Building the Kantorovich potential of three electrons on 7 sites of a triangular lattice

A finite lattice model has three electrons, at most one per site. Along two unit vectors at 60°, the sites are A (1,0), B (2,0), C (0,1), D (1,1), E (2,1), F (0,2), G (1,2):

   A B
  C D E
   F G

The Coulomb pair energy 100/r is rounded to w = 100, 58, 50 at squared distances r² = 1, 3, 4. The mean occupations are ρ = A 0.4, B 0.4, C 0.4, D 0.65, E 0.4, F 0.4, G 0.35. A plan is a mixture of configurations (lists of occupied sites) with these means, and V is the least mean repulsion of any plan. No quantum state with these occupations has less.

The pair energies are
    B   C   D   E   F   G
A 100 100 100  58  58  50
B      58 100 100  50  58
C         100  50 100  58
D             100 100 100
E                  58 100
F                     100

Given any potential u on the sites, call a configuration's repulsion minus its sum of u its net energy. If c is the lowest of the 35 net energies, averaging gives V ≥ c + Σ u_i ρ_i. Start from the Hartree potential Σ_{j≠i} w_ij ρ_j, rounded: u = A 209, B 209, C 209, D 235, E 206, F 206, G 211. The lowest is BCG, with c = 174 − 209 − 209 − 211 = −455, so V ≥ −455 + 642.2 = 187.2.

If every lowest configuration has at most k electrons in a set S, but ρ(S) > k, raising u on S by δ gains δ(ρ(S) − k), until a fuller configuration ties. Each step scans many sets for an S with a large gain. It lists the configurations that are lowest, then one that ties with them soonest and its present net energy. A site written twice counts double, and is raised by 2δ.
1. S = D has ρ = 0.65 but gets none from BCG. ADG has 1 there, at 250 − 209 − 235 − 211 = −405, so δ = 50. Now u = (209, 209, 209, 285, 206, 206, 211), c = −455, V ≥ 219.7.
2. S = ABCDEF has ρ = 2.65 but gets 2 from ADG, BCG. BDF has 3 there, at 250 − 209 − 285 − 206 = −450, so δ = 5. Now u = (214, 214, 214, 290, 211, 211, 211), c = −465, V ≥ 222.95.
3. S = ABE has ρ = 1.2 but gets 1 from ADG, BCG, BDF, CDE. AEF has 2 there, at 174 − 214 − 211 − 211 = −462, so δ = 3. Now u = (217, 217, 214, 290, 214, 211, 211), c = −468, V ≥ 223.55.
4. S = AABBCDE has ρ = 3.05 but gets 3 from ADG, AEF, BCG, BDF, CDE. ADE has 4 there, at 258 − 217 − 290 − 214 = −463, so δ = 5. Now u = (227, 227, 219, 295, 219, 211, 211), c = −483, V ≥ 223.8.

The lowest configurations can now be mixed into ρ, and such a plan attains the bound:
probability | configuration | repulsion | sum of u
0.2 | ADG | 100 + 50 + 100 = 250 | 733
0.2 | AEF | 58 + 58 + 58 = 174 | 657
0.2 | BDF | 100 + 50 + 100 = 250 | 733
0.2 | CDE | 100 + 50 + 100 = 250 | 733
0.15 | BCG | 58 + 58 + 58 = 174 | 657
0.05 | BCD | 58 + 100 + 100 = 258 | 741
Hence V = 0.2·250 + 0.2·174 + 0.2·250 + 0.2·250 + 0.15·174 + 0.05·258 = 223.8, which is 97.31 below the mean field, Σ_{i<j} w_ij ρ_i ρ_j = 321.11. Relative to that 97.31, the gap was 38% initially, 4.2% after step 1, 0.87% after step 2 and 0.26% after step 3.

Other starting points would have given:
trial potential | u, rounded | lowest | V ≥ | gap
zero | 0, 0, 0, 0, 0, 0, 0 | AEF, BCG | 174 | 51%
the Fermi–Amaldi potential, 2/3 of Σ_{j≠i} w_ij ρ_j | 139, 139, 139, 157, 138, 138, 141 | BCG | 183.6 | 41%
the potential of ρ less the one unit of charge nearest the site (its own first) | 149, 149, 149, 200, 146, 146, 146 | BCG | 206.7 | 18%